Four spins coupled to three boson modes

X and Z are Pauli matrices, a string is a product of them, and a₁, a₂ and a₃ annihilate bosons. Enclose the lowest eigenvalue E₀ of
  (a) H = −2Z₂Z₃ − 2X₁ − X₂ − 2X₃ − 2X₄ + a₁†a₁ + (a₁ + a₁†)(Z₁ + Z₂) + 4a₂†a₂ + (a₂ + a₂†)(Z₁ + Z₂ + Z₃) + a₃†a₃ + (a₃ + a₃†)(−Z₁ + 2Z₂ − Z₃ + Z₄)
  (b) H = −2Z₂Z₃ − X₁ − 4X₂ − X₃ − 4X₄ + 2a₁†a₁ + (a₁ + a₁†)(Z₁ + Z₂) + 2a₂†a₂ + (a₂ + a₂†)(−Z₁ − Z₂ + Z₃) + 2a₃†a₃ + (a₃ + a₃†)(Z₁ − Z₂ + 2Z₃ + 2Z₄)
  (c) H = −Z₂Z₃ − 3X₁ − 4X₂ − 3X₃ − 2X₄ + a₁†a₁ + (a₁ + a₁†)(Z₁ + Z₂) + 4a₂†a₂ + (a₂ + a₂†)(−Z₁ − Z₂ − Z₃) + a₃†a₃ + (a₃ + a₃†)(−Z₁ + 2Z₂ + 2Z₃ + 2Z₄)

Bounds are rounded outwards (lower ones down, upper ones up). Percentages come from the rounded numbers as printed.

(a) A mode of frequency ω that couples to a spin operator Q has ωa†a + (a + a†)Q = ω(a + Q/ω)†(a + Q/ω) − Q²/ω. The first term is nonnegative, and is dropped. Here Q²/ω is
  (Z₁ + Z₂)²/1 = 2 + 2Z₁Z₂, for a₁
  (Z₁ + Z₂ + Z₃)²/4 = 3/4 + (1/2)Z₁Z₂ + (1/2)Z₁Z₃ + (1/2)Z₂Z₃, for a₂
  (−Z₁ + 2Z₂ − Z₃ + Z₄)²/1 = 7 − 4Z₁Z₂ + 2Z₁Z₃ − 2Z₁Z₄ − 4Z₂Z₃ + 4Z₂Z₄ − 2Z₃Z₄, for a₃
so H ≥ −39/4 + K, with K = (3/2)Z₂Z₃ − 2X₁ − X₂ − 2X₃ − 2X₄ + (3/2)Z₁Z₂ − (5/2)Z₁Z₃ + 2Z₁Z₄ − 4Z₂Z₄ + 2Z₃Z₄. On any set of mutually anticommuting strings P, Σ⟨P⟩² ≤ 1, because the operator Σ⟨P⟩P has the mean Σ⟨P⟩² and squares to that same number. These inequalities can be added with weights. The weighted sets
  3 × {X₁, Z₁Z₂}
  4 × {X₁, Z₁Z₃}
  1 × {X₃, Z₁Z₃}
  3 × {Z₂Z₃, X₃}
  4 × {X₄, Z₁Z₄}
  4 × {X₂, Z₂Z₄}
  4 × {X₄, Z₂Z₄}
  4 × {X₃, Z₃Z₄}
add up to 3⟨Z₂Z₃⟩² + 7⟨X₁⟩² + 4⟨X₂⟩² + 8⟨X₃⟩² + 8⟨X₄⟩² + 3⟨Z₁Z₂⟩² + 5⟨Z₁Z₃⟩² + 4⟨Z₁Z₄⟩² + 8⟨Z₂Z₄⟩² + 4⟨Z₃Z₄⟩² ≤ 27. By Cauchy–Schwarz, with each squared coupling divided by its coefficient in that sum,
  ⟨K⟩² ≤ 27·((9/4)/3 + 4/7 + 1/4 + 4/8 + 4/8 + (9/4)/3 + (25/4)/5 + 4/4 + 16/8 + 4/4) = 1620/7,
so E₀ ≥ −39/4 − 18√35/7 ≥ −24.9628.

For an upper bound, give the spins (⟨Z⟩, ⟨X⟩) = (0.96, 0.28), (−1, 0), (0.96, 0.28), (−0.96, 0.28), so that ⟨Q⟩ is −0.04 for a₁, 0.92 for a₂ and −4.88 for a₃. A coherent state with a = −⟨Q⟩/ω adds −⟨Q⟩²/ω, and ⟨H⟩ = −2·(−1)·0.96 − 2·0.28 − 2·0.28 − 2·0.28 − 0.0016 − 0.25·0.8464 − 23.8144 = −23.7876.

Hence −24.9628 ≤ E₀ ≤ −23.7876, a gap of 4.9% of the trial energy's depth below the mean over all spin states with no bosons (at 0).

(b) Here Q²/ω is
  (Z₁ + Z₂)²/2 = 1 + Z₁Z₂, for a₁
  (−Z₁ − Z₂ + Z₃)²/2 = 3/2 + Z₁Z₂ − Z₁Z₃ − Z₂Z₃, for a₂
  (Z₁ − Z₂ + 2Z₃ + 2Z₄)²/2 = 5 − Z₁Z₂ + 2Z₁Z₃ + 2Z₁Z₄ − 2Z₂Z₃ − 2Z₂Z₄ + 4Z₃Z₄, for a₃
so H ≥ −15/2 + K, with K = Z₂Z₃ − X₁ − 4X₂ − X₃ − 4X₄ − Z₁Z₂ − Z₁Z₃ − 2Z₁Z₄ + 2Z₂Z₄ − 4Z₃Z₄. The weighted sets
  1 × {X₂, Z₁Z₂}
  1 × {X₁, Z₁Z₃}
  1 × {Z₂Z₃, X₂}
  2 × {X₄, Z₁Z₄}
  2 × {X₂, Z₂Z₄}
  1 × {X₃, Z₃Z₄}
  3 × {X₄, Z₃Z₄}
add up to ⟨Z₂Z₃⟩² + ⟨X₁⟩² + 4⟨X₂⟩² + ⟨X₃⟩² + 5⟨X₄⟩² + ⟨Z₁Z₂⟩² + ⟨Z₁Z₃⟩² + 2⟨Z₁Z₄⟩² + 2⟨Z₂Z₄⟩² + 4⟨Z₃Z₄⟩² ≤ 11. By Cauchy–Schwarz,
  ⟨K⟩² ≤ 11·(1 + 1 + 16/4 + 1 + 16/5 + 1 + 1 + 4/2 + 4/2 + 16/4) = 1111/5,
so E₀ ≥ −22.4064.

For an upper bound, give the spins (⟨Z⟩, ⟨X⟩) = (0.96, 0.28), (−0.8, 0.6), (1, 0), (0.96, 0.28), so that ⟨Q⟩ is 0.16 for a₁, 0.84 for a₂ and 5.68 for a₃. Then ⟨H⟩ = −2·(−0.8) − 0.28 − 4·0.6 − 4·0.28 − 0.5·0.0256 − 0.5·0.7056 − 0.5·32.2624 = −18.6968.

Hence −22.4064 ≤ E₀ ≤ −18.6968, a gap of 20% of the trial energy's depth below the mean over all spin states with no bosons (at 0).

(c) Here Q²/ω is
  (Z₁ + Z₂)²/1 = 2 + 2Z₁Z₂, for a₁
  (−Z₁ − Z₂ − Z₃)²/4 = 3/4 + (1/2)Z₁Z₂ + (1/2)Z₁Z₃ + (1/2)Z₂Z₃, for a₂
  (−Z₁ + 2Z₂ + 2Z₃ + 2Z₄)²/1 = 13 − 4Z₁Z₂ − 4Z₁Z₃ − 4Z₁Z₄ + 8Z₂Z₃ + 8Z₂Z₄ + 8Z₃Z₄, for a₃
so H ≥ −63/4 + K, with K = −(19/2)Z₂Z₃ − 3X₁ − 4X₂ − 3X₃ − 2X₄ + (3/2)Z₁Z₂ + (7/2)Z₁Z₃ + 4Z₁Z₄ − 8Z₂Z₄ − 8Z₃Z₄. The weighted sets
  1 × {X₁, Z₁Z₂}
  3 × {X₁, Z₁Z₃}
  7 × {Z₂Z₃, X₂}
  3 × {X₁, Z₁Z₄}
  2 × {X₂, Z₂Z₄}
  4 × {X₄, Z₂Z₄}
  6 × {X₃, Z₃Z₄}
add up to 7⟨Z₂Z₃⟩² + 7⟨X₁⟩² + 9⟨X₂⟩² + 6⟨X₃⟩² + 4⟨X₄⟩² + ⟨Z₁Z₂⟩² + 3⟨Z₁Z₃⟩² + 3⟨Z₁Z₄⟩² + 6⟨Z₂Z₄⟩² + 6⟨Z₃Z₄⟩² ≤ 26. By Cauchy–Schwarz,
  ⟨K⟩² ≤ 26·((361/4)/7 + 9/7 + 16/9 + 9/6 + 4/4 + (9/4)/1 + (49/4)/3 + 16/3 + 64/6 + 64/6) = 168571/126,
so E₀ ≥ −52.3269.

For an upper bound, give the spins (⟨Z⟩, ⟨X⟩) = (0.96, 0.28), (−1, 0), (−1, 0), (−1, 0), so that ⟨Q⟩ is −0.04 for a₁, 1.04 for a₂ and −6.96 for a₃. Then ⟨H⟩ = −(−1)·(−1) − 3·0.28 − 0.0016 − 0.25·1.0816 − 48.4416 = −50.5536.

Hence −52.3269 ≤ E₀ ≤ −50.5536, a gap of 3.5% of the trial energy's depth below the mean over all spin states with no bosons (at 0).